A few dressed operators in place of all of T1 and T2: 10 electrons in 7 orbitals of the molecule C=NSO with its C–N bond stretched to 1.70 Å

The molecule CH₃NOS (SMILES C=NSO), with its C–N bond stretched from 1.26 to 1.70 Å. Bond lengths in Å: C–H5 1.08. We keep 10 electrons in 7 localized RHF/6-31G orbitals, and freeze the other 30. Filled in the mean field: 1 = σ(C–H5), 2 = sp(S), 3 = sp(N), 4 = π(C–N), 5 = p(S). Empty: 6 = π*(C–N), 7 = σ*(C–H5).

H = Σ h_pq E_pq + ½ Σ (pq|rs)(E_pq E_rs − δ_qr E_ps), where E_pq = a_p†a_q + b_p†b_q, and a and b annihilate up and down electrons. Our bounds are for this finite model, defined by these rounded integrals, with h_pq = h_qp, (pq|rs) = (qp|rs) = (rs|pq) and all others zero. Repulsion integrals under 4 were replaced by their mean field. All energies are in millihartree.
h11 = −3219, h22 = −3362, h33 = −3775, h44 = −3197, h55 = −3102, h66 = −3146, h77 = −2260, h12 = −14, h13 = −27, h14 = 1, h17 = −252, h23 = −31, h27 = −7, h35 = −4, h37 = 29, h45 = −193, h46 = 348, h56 = 101
(11|11) = 701, (11|22) = 135, (11|33) = 238, (11|44) = 358, (11|55) = 165, (11|66) = 358, (11|77) = 645, (22|22) = 587, (22|33) = 264, (22|44) = 204, (22|55) = 453, (22|66) = 239, (22|77) = 134, (33|33) = 752, (33|44) = 424, (33|55) = 293, (33|66) = 447, (33|77) = 231, (44|44) = 434, (44|55) = 245, (44|66) = 437, (44|77) = 343, (55|55) = 451, (55|66) = 275, (55|77) = 163, (66|66) = 457, (66|77) = 344, (77|77) = 647
(14|14) = 23, (16|16) = 24, (17|17) = 157, (25|25) = 84, (26|26) = 12, (34|34) = 36, (35|35) = 5, (36|36) = 41, (45|45) = 18, (46|46) = 159, (47|47) = 12, (56|56) = 46, (67|67) = 15
(11|13) = −10, (11|17) = 14, (11|27) = 7, (11|37) = 8, (11|45) = −36, (11|46) = 117, (11|56) = −66, (22|17) = 13, (22|27) = −6, (22|37) = −4, (22|45) = 13, (22|46) = −54, (22|56) = 83, (33|12) = 4, (33|13) = 6, (33|17) = 27, (33|37) = −21, (33|45) = 57, (33|46) = −174, (33|56) = −52, (44|17) = 67, (44|37) = −5, (44|45) = 12, (44|46) = −27, (44|56) = −66, (55|17) = 20, (55|23) = −5, (55|37) = −4, (55|45) = 19, (55|46) = −57, (55|56) = 65, (66|17) = 72, (66|37) = −6, (66|45) = 15, (66|46) = −40, (66|56) = −60, (77|13) = −10, (77|17) = −22, (77|27) = 7, (77|37) = 10, (77|45) = −32, (77|46) = 108, (77|56) = −62
(14|15) = −7, (14|16) = 23, (14|47) = 14, (14|57) = −5, (14|67) = 16, (15|16) = −8, (15|47) = −4, (15|67) = −5, (16|47) = 15, (16|57) = −5, (16|67) = 17, (17|37) = −5, (17|45) = −10, (17|46) = 36, (17|56) = −17, (25|26) = 31, (25|34) = 6, (25|35) = −4, (25|36) = −8, (26|34) = 4, (26|36) = −5, (34|35) = 11, (34|36) = −38, (35|36) = −11, (37|46) = 8, (45|46) = −51, (46|56) = −6, (47|57) = −4, (47|67) = 13, (57|67) = −4

Can we bound the energy E of the lowest singlet to within 0.2 with a few well-chosen sums of cubic operators? The variational 2-RDM (two-electron reduced density matrix) lower bound, or bootstrap, is a semidefinite program. Its unknowns are the one- and two-body moments (expectation values), and it minimizes ⟨H⟩ under conditions that the true state meets. The moments that it finds, the minimizer, need not be those of any state. They can be taken real, and averaged over spin rotations. We start with the sum rules ⟨N⟩ = 10, ⟨E_pq N⟩ = 10⟨E_pq⟩ and ⟨S²⟩ = 0, and with ⟨O†O⟩ ≥ 0 for every O that removes two electrons (the P condition), adds two (Q) or moves one (G). The three-index conditions T1 and T2 are large, so we impose them only on a few chosen operators, such as eigenvectors of their matrices at the current minimizer. Each can give a separate inequality, or a row of a small matrix, which covers their combinations too. At each step we try further conditions, shortlist them by their results, and from that list keep the cheapest that meets the target, or else the cheapest that gains at least three quarters as much as the best.

For orbital 1, say, α1 = a1†a1, β1 = b1†b1, α1′ = 1 − α1, n1 = E11, m1 = 2 − n1, S1 is its spin, and d1 projects on double occupation. A configuration lists the number of electrons in each orbital. The upper bound comes from a trial state, here the lowest singlet eigenvector, at −19682.091. Its main configurations, with their weights rounded down, are 2222200 85.5%, 2220220 12.1%, 2221120 0.79%, 0222202 0.65%, 1221211 0.23%, 2222020 0.15%. Numbers are computed in floating point unless they are called proved. Proved bounds are rounded outwards. Unproved energies and gains can be off by 1 in their last digit, as we round them so that they add up. Working uses the printed numbers, an expectation value given without working uses the unrounded moments, and a 0 may be a small number rounded.

Step 1. P, Q and G give −19684.103, which leaves a gap of 2.012. We show a few of the moments, rounded, in units of 10⁻⁴. We mostly pick ones that differ a lot from the trial state's, or that a test below depends on.
moment | meaning | trial state | minimizer
m1m4 | holes in σ(C–H5) times holes in π(C–N) | 65 | 131
m1n6 | holes in σ(C–H5) times electrons in π*(C–N) | 75 | 149
m1n7 | holes in σ(C–H5) times electrons in σ*(C–H5) | 333 | 395
n6n7 | electrons in π*(C–N) times electrons in σ*(C–H5) | 72 | 148
S6·S7 | spin correlation of π*(C–N) and σ*(C–H5) | −19 | −2
E71² | a pair from σ(C–H5) to σ*(C–H5) | −1735 | −1878
E61E74 | electrons from σ(C–H5) to π*(C–N) and from π(C–N) to σ*(C–H5) | −521 | −628
Against the trial state, the minimizer changes the terms of H that move no electrons by +2.44. Among the others, it saves most on moving a pair from σ(C–H5) to σ*(C–H5) (−2.24), then two electrons from σ(C–H5) and π(C–N) to π*(C–N) and σ*(C–H5) (−0.93), then a pair from σ(C–H5) to π*(C–N) (−0.81).

Erdahl's T1 condition is ⟨O†O + OO†⟩ ≥ 0 for any sum O of products of three annihilators. The three-body terms cancel. T2 is like T1, but for products of a creator followed by two annihilators.
We count one eigenvector for each spin multiplet, and mark the quartets with a star. T1's lowest eigenvalues are −34, −31, −29, −22, −13, −12, −11, −9.8, −2.6. T2's lowest eigenvalues are −59, −57, −54, −53, −45, −44, −40, −37, −34*. The lowest eigenvector of T2 begins 0.71 a7†b7a6 − 0.38 a7†a7b6 − 0.35 a6†b6a6 + 0.33 b7†b7b6 − 0.16 b4†b7b1. These terms carry 91% of its weight, and on their own give ⟨O†O + OO†⟩ = 171, so the small terms are what makes it negative.

To find the numbered tests, we scan thousands of simple three-index inequalities at the minimizer, and pick a few that it breaks, favouring short ones with a large estimated gain.

(1) This tests the amplitude for moving two electrons from σ(C–H5) and π*(C–N) to π(C–N) and σ*(C–H5) with the T2 operators u = a4†a1a7, v = b6†a7b7 and w = b1†b4a7, writing (u,v) for ⟨u†v + vu†⟩.
(u,u) = ⟨α1α4′α7 + α1′α4α7′⟩ = ⟨½ m1 − ¼ m1m4 − ¼ m1n7 + ¼ m4n7 − ⅓ S1·S4 + ⅓ S1·S7 − ⅓ S4·S7⟩ = ½(200) − ¼(131) − ¼(395) + ¼(130) − ⅓(−4) + ⅓(0) − ⅓(0) ≈ 2.3
(v,v) = ⟨β6′α7β7 + β6α7′β7′⟩ = ⟨½ n6 + d7 − ½ n6n7⟩ = ½(2727) + 98 − ½(148) = 1387.5
(w,w) = ⟨β1′β4α7 + β1β4′α7′⟩ = ⟨½ m4 − ¼ m1m4 + ¼ m1n7 − ¼ m4n7 − ⅓ S1·S4 + ⅓ S1·S7 − ⅓ S4·S7⟩ = ½(2577) − ¼(131) + ¼(395) − ¼(130) − ⅓(−4) + ⅓(0) − ⅓(0) ≈ 1323
(u,v) = ⟨−a4†b7†b6a1⟩ = ⟨−⅓ E41E76 − ⅙ E71E46⟩ = −⅓(−525) − ⅙(238) ≈ 135
(u,w) = ⟨a4†b4†b1a1⟩ = ⟨½ E41²⟩ = ½(171) = 85.5
(v,w) = ⟨−b1†b7†b6b4⟩ = ⟨−⅙ E14E76 + ⅙ E74E16⟩ = −⅙(−2) + ⅙(0) ≈ 0.3
For O = 20u − 2v − w, (O,O) = 400(2.3) + 4(1387.5) + 1323 − 80(135) − 40(85.5) + 4(0.3) ≈ −6426, which is impossible. The trial state gives 2276.

T2′ extends T2 by letting each of its two squares add its own single annihilators, on any of the same orbitals, to O. Three sets in braces give the orbitals for each of O's three factors. Eigenvectors halfway to the trial state are taken at the mean of its moments and the minimizer's. Hastings's perturbative operators are [T, a_p] for empty p and [T†, a_p] for filled p, where T = ½ Σ (pi|qj) E_pi E_qj/(ε_i + ε_j − ε_p − ε_q), over filled i, j and empty p, q, has the double excitations of first-order perturbation theory, and ε is the diagonal of the Fock matrix.
A condition's cost is its number of Lagrange multipliers: one for an equation or inequality, and r(r + 1)/2 for each spin block with r rows, which makes 3724 for P, Q and G. Its gain is the rise in the bound when we add it and solve again.
condition | cost | gain
lowest T1 eigenvector | 1 | 0.603
lowest T2 eigenvector | 1 | 0.663
(1) with any coefficients | 6 | 0.929
7 lowest T1 eigenvectors as separate inequalities | 7 | 1.250
7 lowest T2 eigenvectors as separate inequalities | 7 | 1.290
7 lowest T1 eigenvectors as one matrix | 28 | 1.412
7 lowest T2 eigenvectors as one matrix | 28 | 1.385
7 lowest T2 eigenvectors halfway to the trial state as one matrix | 28 | 1.478
T1 on {1,7}{1,7}{4,6} | 39 | 1.284
12 lowest T1 eigenvectors as one matrix | 78 | 1.458
T2′ on the commutators [H, a_p] | 231 | 0.000
T2′ on the perturbative operators | 231 | 0.214
We keep the 7 lowest T2 eigenvectors as separate inequalities, and the gap falls to 0.722.

Step 2.
moment | meaning | trial state | minimizer
m1n6 | holes in σ(C–H5) times electrons in π*(C–N) | 75 | 123
n6n7 | electrons in π*(C–N) times electrons in σ*(C–H5) | 72 | 118
E61² | a pair from σ(C–H5) to π*(C–N) | −182 | −351
E61E67 | electrons from σ(C–H5) to π*(C–N) and from σ*(C–H5) to π*(C–N) | 1 | −10
E61E74 | electrons from σ(C–H5) to π*(C–N) and from π(C–N) to σ*(C–H5) | −521 | −570

T1's lowest eigenvalues are −15, −10, −7.7, −6.0, −5.2, −2.6, −2.6, −1.4, −0.3. T2's lowest eigenvalues are −21, −19, −17, −15, −15*, −12, −11, −11*, −11*. The lowest eigenvector of T2 begins 0.47 a7†b7a4 + 0.41 b6†b7b1 + 0.36 a7†b7a6 + 0.28 a6†b7a1 + 0.25 b7†b7b4. These terms carry 66% of its weight, and on their own give ⟨O†O + OO†⟩ = 14.

(2) This tests the amplitude for moving two electrons from σ(C–H5) and σ*(C–H5) to π*(C–N) with the T2 operators u = b6†a1a7, v = b7†a6a7 and w = b7†a4a7.
(u,u) = ⟨α1β6′α7 + α1′β6α7′⟩ = ⟨½ n7 + ¼ m1n6 − ¼ m1n7 − ¼ n6n7 + ⅓ S1·S6 + ⅓ S1·S7 + ⅓ S6·S7⟩ = ½(186) + ¼(123) − ¼(344) − ¼(118) + ⅓(2) + ⅓(−2) + ⅓(−24) = 0.25
(v,v) = ⟨α6α7β7′ + α6′α7′β7⟩ = ⟨½ n7 − d7 + ⅔ S6·S7⟩ = ½(186) − 79 + ⅔(−24) = −2, which is already impossible
(w,w) = ⟨α4α7β7′ + α4′α7′β7⟩ = ⟨½ n7 − d7 + ⅔ S4·S7⟩ = ½(186) − 79 + ⅔(4) ≈ 16.7
(u,v) = ⟨−a6†b6†b7a1⟩ = ⟨−½ E61E67⟩ = −½(−10) = 5
(u,w) = ⟨−a1†b7†b6a4⟩ = ⟨−⅓ E14E76 − ⅙ E74E16⟩ = −⅓(−31) − ⅙(8) = 9
(v,w) = ⟨a6†a4α7 − a6†a4β7⟩ = ⟨−⅙ E64n7 − ⅓ E74E67⟩ = −⅙(−2) − ⅓(−2) = 1
For O = 3u − 3v − w, (O,O) = 9(0.25) + 9(−2) + 16.7 − 18(5) − 6(9) + 6(1) ≈ −137, which is impossible. The trial state gives 21.

To search for good orbitals for a type of condition, we estimate the gains of many choices, solve with up to three of the most promising, and list the best. Other candidates may just take the orbitals of a numbered test. In all we solve with 12 conditions, and list 10.
condition | cost | gain
lowest T1 eigenvector | 1 | 0.096
(2) with any coefficients | 6 | 0.076
7 lowest T1 eigenvectors as separate inequalities | 7 | 0.118
7 lowest T2 eigenvectors as separate inequalities | 7 | 0.124
7 lowest T2 eigenvectors halfway to the trial state as one matrix | 18 | 0.180
6 lowest T1 eigenvectors halfway to the trial state as one matrix | 21 | 0.236
7 lowest T2 eigenvectors as one matrix | 22 | 0.164
7 lowest T1 eigenvectors as one matrix | 28 | 0.181
7 lowest T2 eigenvectors in one matrix with those kept | 92 | 0.224
T1 on {1,4}{1,4,7}{1,6,7} | 146 | 0.168
We keep the 7 lowest T2 eigenvectors halfway to the trial state as one matrix, and the gap falls to 0.542.

Step 3.
moment | meaning | trial state | minimizer
m1m4 | holes in σ(C–H5) times holes in π(C–N) | 65 | 38
m1n7 | holes in σ(C–H5) times electrons in σ*(C–H5) | 333 | 337
m4n7 | holes in π(C–N) times electrons in σ*(C–H5) | 67 | 38
E61² | a pair from σ(C–H5) to π*(C–N) | −182 | −271
E14E76 | electrons from π(C–N) to σ(C–H5) and from π*(C–N) to σ*(C–H5) | −13 | −19

T1's lowest eigenvalues are −10, −6.1, −3.9, −3.3, −3.0, −2.7, −2.0, −1.8, 0.0. T2's lowest eigenvalues are −16, −12, −11*, −9.8, −8.1, −8.0, −7.7, −7.3, −6.9. The lowest eigenvector of T2 begins 0.53 a6†a7b1 + 0.44 a6†b6a6 − 0.38 a6†b7a1 + 0.29 a7†a7b6 − 0.27 b1†b6b1. These terms carry 78% of its weight, and on their own give ⟨O†O + OO†⟩ = 668.

(3) This tests the amplitude for moving two electrons from π(C–N) and π*(C–N) to σ(C–H5) and σ*(C–H5) with the T1 operators u = a1a7b7, v = a4a6b7 and w = a4b6a7.
(u,u) = ⟨α1α7β7 + α1′α7′β7′⟩ = ⟨½ m1 + d7 − ½ m1n7⟩ = 0
(v,v) = ⟨α4α6β7 + α4′α6′β7′⟩ = ⟨½ m4 − ¼ m4n6 − ¼ m4n7 + ¼ n6n7 + ⅓ S4·S6 − ⅓ S4·S7 − ⅓ S6·S7⟩ = 17
(w,w) = ⟨α4β6α7 + α4′β6′α7′⟩ = ⟨½ m4 − ¼ m4n6 − ¼ m4n7 + ¼ n6n7 − ⅓ S4·S6 + ⅓ S4·S7 − ⅓ S6·S7⟩ = 22
(u,v) = ⟨a1†a7†a6a4⟩ = ⟨⅙ E14E76 − ⅙ E74E16⟩ = −5
(u,w) = ⟨−a1†b7†b6a4⟩ = ⟨−⅓ E14E76 − ⅙ E74E16⟩ = 5
(v,w) = ⟨−a6†b7†b6a7⟩ = ⟨⅔ S6·S7⟩ = −11
For O = 7u + v − w, (O,O) = 49(0) + 17 + 22 + 14(−5) − 14(5) − 2(−11) = −79, which is impossible. The trial state gives 35.

condition | cost | gain
(3) with any coefficients | 6 | 0.015
7 lowest T1 eigenvectors as separate inequalities | 7 | 0.099
7 lowest T2 eigenvectors as separate inequalities | 7 | 0.161
6 lowest T1 eigenvectors halfway to the trial state as one matrix | 21 | 0.195
7 lowest T2 eigenvectors as one matrix | 22 | 0.208
7 lowest T1 eigenvectors as one matrix | 28 | 0.146
9 lowest T1 eigenvectors as one matrix | 45 | 0.154
14 lowest T2 eigenvectors as one matrix | 81 | 0.317
T1 on {7}{1,6}{1,3,4,6,7} | 120 | 0.075
7 lowest T2 eigenvectors in one matrix with those kept | 177 | 0.342
T2′ on the commutators [H, a_p] | 231 | 0.000
We keep the 7 lowest T2 eigenvectors in one matrix with those kept, and the gap falls to 0.200.

These three additions cost 202, and meet the target, to these digits. Leaving out each addition in turn would lose 0.000, 0.000 and 0.342. For comparison, P, Q and G would leave 0.209 with all of T1 at a cost of 6958, or 0.009 with all of T2′ at a cost of 74781.

For the conditions that we kept, the Lagrange multipliers write H as a constant plus terms with nonnegative expectation values (a sum-of-squares certificate, too long to print). Rounding them and the trial state, checking in exact arithmetic and rounding the result outwards proves −19682.291 ≤ E ≤ −19682.090. Strictly, that window is slightly wider than the target.
Evaluating the certificate in the trial state shows where the remaining gap is, rounded so as to add up: 0.003 in P, 0.033 in Q, 0.090 in G and 0.074 in step 3's addition. The other conditions have under 0.001 each.